Saturation field of competing exchange on a partly bond-decorated maple-leaf lattice, J = (1, 1, −1, 1)

Spins 1/2 sit on the infinite maple-leaf lattice with an extra site on each bond of one kind. Its 2D cell has twelve sites (A1 to A6, B1 to B6), and B3(−1,0) is B3 shifted by (−1,0) cells. Each cell's 21 bonds form four symmetry classes:
class 1, J₁ = 1: A1–B4, A2–B3, A3–B1, A4–B6, A5–B2, A6–B5 (making dimers)
class 2, J₂ = 1: A1–B1, A2–B5, A3–B2, A4–B3(−1,0), A5–B4, A6–B6(1,0) (making dimers)
class 3, J₃ = −1: A1–A6(−1,−1), A2–A5, A3–A4 (original bonds, making dimers)
class 4, J₄ = 1: A1–A2, A1–A4(0,−1), A2–A3(1,0), A3–A6(−1,−1), A4–A5, A5–A6 (original bonds, making hexagons)
H = Σ J Sᵢ·Sⱼ − h Σ Sᶻᵢ counts each bond once, with ħ = 1. Bound h*, the least h at which the fully polarized state is a ground state.

Bounds are rounded outwards (lower ones down, upper ones up), and a tiny safety margin can shift even round values. Gaps come from the printed bounds.

Let p₁, p₂, p₃, p₄ average the singlet projector Π = 1/4 − S·S by class, and n average ν = 1/2 − Sᶻ. A cell's energy exceeds the polarized state's by −6p₁ − 6p₂ + 3p₃ − 6p₄ + 12hn. Since 0 ≤ Πᵢⱼ ≤ νᵢ + νⱼ, and the antiferromagnetic couplings sum to 4 at A1 and 2 at B1, h* ≤ 4.

Give a magnon, or one flipped spin, the amplitudes u = 3, −4, 5, 5, −4, 3, −2, 0, 0, 0, 0, −2 on A1, A2, A3, A4, A5, A6, B1, B2, B3, B4, B5, B6, changing sign with each step along the second axis. A bond's Π is then (Δu)²/2, and by class Σ(Δu)² is 2 × 3² + 2 × 4² + 2 × 7² = 148, 2 × 4² + 4 × 5² = 132, 36 and 2 × 7² + 2 × 8² + 2 × 9² = 388. So h* ≥ (148 + 132 − 36 + 388)/(2 × 108) = 79/27 > 2.925.

This optimized state lies below the polarized one for h under its entry, by interval arithmetic.
state | h* ≥
one magnon, with Bloch phases (120°, 120°) per cell | 2.951
A search for compact bound states of two, three or four magnons found none that beats one magnon.

Spread the coefficients of −6p₁ − 6p₂ + 3p₃ − 6p₄ + 12hn over a cluster to make an operator W, perhaps with added terms whose weights cancel over equivalent places. If W ≥ 0, then summing its symmetry copies shows that no state lies below the polarized one, so h* ≤ h. Here are four of 50 clusters tried with tuned weights, each the best trade-off of bound and simplicity in its size range:
I, a class-3 bond with four of its eight neighbours: A1, A6(−1,−1), B1, B6(0,−1), A3, A4(0,−1)
II, B1 with its two neighbours and five further sites: B1, A1, A3, A6(−1,−1), B4, A2, A4, A5
III, a hexagon with three of its six neighbours: A1, B1, A3, B2, A5, B4, A2, A4, A6(−1,−1)
IV, a hexagon with three of its six neighbours and three further sites: A1, B1, A3, B2, A5, B4, A2, A4, A6(−1,−1), A1(0,1), A3(1,0), A5(−1,−1)
The table has the best h at which a search by Newton's method certified each, to 0.001, with the number of free weights in brackets.
cluster | sites | equal weights | tuned weights | added pair terms | added three-site terms | gap relative to 2.951 | seconds
I | 6 | 3.001 | 3.001 (1) | none free | none free | 1.7% | 2
II | 8 | 4.295 | 2.970 (12) | 2.965 (44) | not run | 0.47% | 2
III | 9 | 3.415 | 2.964 (1) | none free | none free | 0.44% | 1
IV | 12 | 4.001 | 2.954 (3) | 2.952 (7) | not run | 0.034% | 9

At h = 2.96, number the sites of IV from 1 to 12 and share out these weights evenly:
Π, class 1, total −6: −6 over 1–6, 2–3, 4–5
Π, class 2, total −6: −6 over 1–2, 3–4, 5–6
Π, class 3, total 3: 3 over 1–9, 3–8, 5–7
Π, class 4, total −6: −5.8 over 1–7, 3–9, 5–8; −0.2 over 7–11, 8–10, 9–12
ν, A sites, total 17.76: 12.1 over 1, 3, 5; 5.5 over 7, 8, 9; 0.16 over 10, 11, 12
ν, B sites, total 17.76: 17.76 over 2, 4, 6
With 1 to 6 flipped spins, W's lowest levels are 0.0012, 0.0060, 0.014, 0.075, 0.14, 0.21, and no other sector of flipped spins goes below the least of them. Interval Cholesky factorization proves W ≥ 0.0012 outside the polarized state, where it vanishes, so h* ≤ 2.96. The table's 2.954 comes from a separate certificate at that h, with the weights tuned to seven decimals.

The best upper bound is the table's entry for IV with added pair terms, whose certificate isn't printed. So 2.951 ≤ h* ≤ 2.952. The two sides are only 0.001 apart.